H₅⁴⁺ as an irregular planar cluster: a lower bound from the local energy, built term by term

An electron moves around these fixed nuclei, with positions (x, y, z) in bohr:
  1: charge 1 at (−0.7, −0.6, 0)
  2: charge 1 at (0.5, −0.6, 0)
  3: charge 1 at (0.1, 0.2, 0)
  4: charge 1 at (1.2, 0.4, 0)
  5: charge 1 at (−1.1, 0.6, 0)
E is the ground-state energy. In atomic units, without the constant repulsion between the nuclei, H = −∇²/2 + V, where V is the sum over the nuclei of −(charge)/(distance from the nucleus). Write Δ for ∇².
A variational calculation with many Gaussians gives E ≈ −3.9412 (computed). The task is to prove a lower bound without a basis set.

Terms that are alike share a coefficient, and are written as sums:
  Σ is over all the nuclei
  Σ_A is over nucleus 1
  Σ_B is over nucleus 2
  Σ_C is over nucleus 3
  Σ_D is over nucleus 4
  Σ_F is over nucleus 5
  Σ_K is over the pair (2, 3), 0.89 apart
  Σ_L is over the pair (3, 4), 1.1 apart
  Σ_M is over the pair (1, 3), 1.1 apart
  Σ_N is over the pair (1, 2), 1.2 apart
  Σ_O is over the pair (2, 4), 1.2 apart
  Σ_P is over the pair (1, 5), 1.3 apart
  Σ_T is over the triple (1, 2, 3)
  Σ_U is over the triple (2, 3, 4)
Inside a sum, a, b and d are the electron's distances from the first, second and third nucleus. So |∇a| = 1 and Δa = 2/a, and c = ∇a·∇b is the cosine of the angle between the directions to the two nuclei. Also r² = x² + y² + z².

The local energy of φ = exp(−S) is
  W = Hφ/φ = V + ΔS/2 − |∇S|²/2.
For any state ψ, integration by parts gives ⟨ψ|H − W|ψ⟩ = ∫|∇ψ − ψ∇φ/φ|²/2 ≥ 0, so E ≥ inf W (Barta's inequality). Here S must be finite inside the region. It may have cusps, but no kink across a surface, which would add a delta function to W. W is concave in the coefficients of S, so optimizing them is a convex problem with one constraint for each configuration, and only a few constraints are active. Adding a multiple of f to S changes W at the rate Δf/2 − ∇S·∇f. It can raise the best bound by at most its coefficient times the sum of these rates, weighted by the active constraints' Lagrange multipliers. Limits are for ε → 0⁺. Where W diverges, the constraint is that its leading coefficient is not negative, and the rates are those of that coefficient. The rates use the printed coefficients. Multipliers and optimized values are only computed. The multipliers add up to 1, apart from those where W diverges, and negligible ones are left out. “Proved” means that W ≥ the bound was verified for all configurations by interval arithmetic on boxes, with 1/r as a coordinate far away, and with each pole bounded through its coefficient. Proved bounds are rounded down, and the gaps and their percentages come from the bounds and E as printed.

Start with S = α Σ_A(a) + β Σ_B(a) + γ Σ_C(a) + δ Σ_D(a) + η Σ_F(a), a product of orbitals on all the nuclei. W's poles at the nuclei must not be negative, so α ≥ 1, β ≥ 1, γ ≥ 1, δ ≥ 1 and η ≥ 1. But far away all the ∇a are parallel, so |∇S|² tends to at least 25, and the best bound is only −25/2. S needs each cusp only near its own nucleus.

Each new term comes from a scan of simple ones, with additive constants sized from the variational calculation. Every candidate in turn is added, with all the coefficients roughly optimized, and one is picked by how close its bound comes to the computed E, with a penalty for a long formula. The other candidates shown are sampled afterwards, favouring those that gain, but leaving out any that beat it or nearly tie. Pairs of the candidates shown are tried too, though some may be skipped. A pair is kept only if it looks clearly better than those tried that include the term picked and have no tiny coefficient. The search also tries dropping a term that it added earlier. These tries are reported only when they are adopted.

Round 1. About 370 candidates are tried for a term ζf, including these:
  f = ln(Σ(exp(−2a))), for which, with m for the sum, ∇m = Σ((−2 exp(−2a))∇a), Δm = Σ((4 − 4/a) exp(−2a)) and Δf = Δm/m − |∇m|²/m².
  f = y²/√(0.2 + r²), Δf = −7y²/((0.2 + r²)√(0.2 + r²)) + 3r²y²/((0.2 + r²)²√(0.2 + r²)) + 2/√(0.2 + r²).
  f = Σ_P(1/(2 + ab)), Δf = Σ_P(−2a/(b(2 + ab)²) − 2b/(a(2 + ab)²) − 2c/(2 + ab)² + 2a²/(2 + ab)³ + 2b²/(2 + ab)³ + 4abc/(2 + ab)³).
  f = Σ_U(ln(a² + b² + d²)).
  f = Σ_K(1/(0.5 + ab)), Δf = Σ_K(−2a/(b(0.5 + ab)²) − 2b/(a(0.5 + ab)²) − 2c/(0.5 + ab)² + 2a²/(0.5 + ab)³ + 2b²/(0.5 + ab)³ + 4abc/(0.5 + ab)³).
With all the coefficients optimized again:
  f | best ζ | bound
  ln(Σ(exp(−2a))) | −0.50 | −4.10
  y²/√(0.2 + r²) | no gain (meaning under about 1% of what is left to gain)
  Σ_P(1/(2 + ab)) | −4.6 | −8.95
  Σ_U(ln(a² + b² + d²)) | no gain
  Σ_K(1/(0.5 + ab)) | −0.77 | −6.38
Keep ln(Σ(exp(−2a))), so that S = α Σ_A(a) + β Σ_B(a) + γ Σ_C(a) + δ Σ_D(a) + η Σ_F(a) + ζ ln(Σ(exp(−2a))).
With ζ = −0.5, η = 0.25, δ = 0.27, γ = 0.315, β = 0.32 and α = 0.26, E ≥ −4.11 is proved, which leaves a gap of 0.17 to the computed E.
At the optimum, the active constraints are:
  (1) (−1.22, −0.28, 0), 0.61 from nucleus 1: multiplier 0.48
  (2) (0.43, 0.03, 0), 0.37 from nucleus 3: multiplier 0.3
  (3) (1.05, −0.47, 0), 0.57 from nucleus 2: multiplier 0.18
  (4) (−0.04, −0.96, 0), 0.65 from nucleus 2: multiplier 0.04
  (5) (0.1 + ε, 0.2, 0), on nucleus 3: εW → γ − 1.37ζ − 1 (to three digits), multiplier 0.068

Round 2. About 300 candidates are tried for a term κf, including these:
  f = Σ_O((a − b)²/(a + b)²), Δf = Σ_O(4(a − b)/(a(a + b)²) − 4(a − b)/(b(a + b)²) + 4(1 − c)/(a + b)² − 4(a − b)²/(a(a + b)³) − 4(a − b)²/(b(a + b)³) + 12(1 + c)(a − b)²/(a + b)⁴).
  f = Σ_O(ab/(2 + a + b)), Δf = Σ_O(2a/(b(2 + a + b)) + 2b/(a(2 + a + b)) + 2c/(2 + a + b) − 2a(2 + c)/(2 + a + b)² − 2b(2 + c)/(2 + a + b)² + 4ab(1 + c)/(2 + a + b)³).
  f = Σ_O(ab/(0.2 + a + b)), Δf = Σ_O(2a/(b(0.2 + a + b)) + 2b/(a(0.2 + a + b)) + 2c/(0.2 + a + b) − 2a(2 + c)/(0.2 + a + b)² − 2b(2 + c)/(0.2 + a + b)² + 4ab(1 + c)/(0.2 + a + b)³).
  f = ln(Σ(1/(3 + a²))), for which, with m for the sum, ∇m = Σ((−2a/(3 + a²)²)∇a), Δm = Σ(8a²/(3 + a²)³ − 6/(3 + a²)²) and Δf = Δm/m − |∇m|²/m².
  f = Σ_N((a − b)²/(a + b)²), Δf = Σ_N(4(a − b)/(a(a + b)²) − 4(a − b)/(b(a + b)²) + 4(1 − c)/(a + b)² − 4(a − b)²/(a(a + b)³) − 4(a − b)²/(b(a + b)³) + 12(1 + c)(a − b)²/(a + b)⁴).
With all the coefficients optimized again:
  f | rates at (1), (2), (3), (4), (5) | weighted sum | best κ | bound
  Σ_O((a − b)²/(a + b)²) | 0.047, 1.2, 1.5, 0.017, 0 | 0.65 | 0.023 | −4.089
  Σ_O(ab/(2 + a + b)) | −0.55, 0.42, −0.015, 0.12, 0 | −0.14 | −0.14 | −4.088
  Σ_O(ab/(0.2 + a + b)) | −0.64, 0.45, −0.20, 0.11, 0 | −0.20 | −0.094 | −4.088
  ln(Σ(1/(3 + a²))) | 0.14, −0.52, 0.089, 0.022, 0 | −0.072 | −0.67 | −4.055
  Σ_N((a − b)²/(a + b)²) | 0.11, −0.14, 0.15, 1.5, 0 | 0.098 | no gain
Keep ln(Σ(1/(3 + a²))), so that S = α Σ_A(a) + β Σ_B(a) + γ Σ_C(a) + δ Σ_D(a) + η Σ_F(a) + ζ ln(Σ(exp(−2a))) + κ ln(Σ(1/(3 + a²))).
With κ = −0.7, ζ = −0.515, η = 0.133, δ = 0.16, γ = 0.3, β = 0.247 and α = 0.201, E ≥ −4.059 is proved, which leaves a gap of 0.12.
At the optimum, the active constraints with the largest multipliers, apart from those where W diverges, are:
  (1) (0, −0.1, 0.9), 0.95 from nucleus 3: multiplier 0.338
  (2) (−1.2, −0.25, 0), 0.61 from nucleus 1: multiplier 0.31
  (3) (0.48, 0.03, 0), 0.42 from nucleus 3: multiplier 0.28
  (4) (1, −0.4, 0), 0.54 from nucleus 2: multiplier 0.04

Round 3. About 290 candidates are tried for a term νf, including these:
  f = Σ_N(b/(2 + a)), Δf = Σ_N(2/(b(2 + a)) − 2b/(a(2 + a)²) − 2c/(2 + a)² + 2b/(2 + a)³).
  f = Σ_L(ab/(2 + a + b)), Δf = Σ_L(2a/(b(2 + a + b)) + 2b/(a(2 + a + b)) + 2c/(2 + a + b) − 2a(2 + c)/(2 + a + b)² − 2b(2 + c)/(2 + a + b)² + 4ab(1 + c)/(2 + a + b)³).
  f = ln(Σ(1/(0.3 + a²))), for which, with m for the sum, ∇m = Σ((−2a/(0.3 + a²)²)∇a), Δm = Σ(8a²/(0.3 + a²)³ − 6/(0.3 + a²)²) and Δf = Δm/m − |∇m|²/m².
  f = ln(Σ(1/(2 + a)⁴)), for which, with m for the sum, ∇m = Σ((−4/(2 + a)⁵)∇a), Δm = Σ(20/(2 + a)⁶ − 8/(a(2 + a)⁵)) and Δf = Δm/m − |∇m|²/m².
  f = Σ_M((a − b)²), Δf = Σ_M(12 − 4a/b − 4b/a − 4c).
  f = Σ_N((a − b)⁴), Δf = Σ_N(8(a − b)³/a − 8(a − b)³/b + 24(1 − c)(a − b)²).
  f = Σ_P(ln(2 + (a − b)²)), Δf = Σ_P(4(a − b)/(a(2 + (a − b)²)) − 4(a − b)/(b(2 + (a − b)²)) + 4(1 − c)/(2 + (a − b)²) + 8(a − b)²(c − 1)/(2 + (a − b)²)²).
With all the coefficients optimized again:
  f | best ν | bound
  Σ_N(b/(2 + a)) | −0.11 | −4.046
  Σ_L(ab/(2 + a + b)) | −0.049 | −4.053
  ln(Σ(1/(0.3 + a²))) | 0.0091 | −4.054
  ln(Σ(1/(2 + a)⁴)) | −0.11 | −4.052
  Σ_M((a − b)²) | −0.0066 | −4.049
  Σ_N((a − b)⁴) | −0.0053 | −4.042
  Σ_P(ln(2 + (a − b)²)) | 0.019 | −4.048
Keep Σ_N((a − b)⁴), so that S = α Σ_A(a) + β Σ_B(a) + γ Σ_C(a) + δ Σ_D(a) + η Σ_F(a) + ζ ln(Σ(exp(−2a))) + κ ln(Σ(1/(3 + a²))) + ν Σ_N((a − b)⁴).
With ν = −0.006, κ = −0.6, ζ = −0.5, η = 0.16, δ = 0.18, γ = 0.315, β = 0.27 and α = 0.2, E ≥ −4.045 is proved, which leaves a gap of 0.10.

So far, S = 0.2 Σ_A(a) + 0.27 Σ_B(a) + 0.315 Σ_C(a) + 0.18 Σ_D(a) + 0.16 Σ_F(a) − 0.5 ln(Σ(exp(−2a))) − 0.6 ln(Σ(1/(3 + a²))) − 0.006 Σ_N((a − b)⁴)
gives E ≥ −4.045. The gap is 2.6% of the binding energy, −E.

The search went further. Those steps are left out, as each gained little or was not proved, but they did lead to a better bound. The best one proved is E ≥ −4.033, which leaves a gap of 0.092, and comes from
  S = 0.23 Σ_A(a) + 0.303 Σ_B(a) + 0.346 Σ_C(a) + 0.19 Σ_D(a) + 0.168 Σ_F(a) − 0.495 ln(Σ(exp(−2a))) − 0.5 ln(Σ(1/(3 + a²))) − 0.01 Σ_N((a − b)⁴) − 0.05 Σ_T(ln(a + b + d)).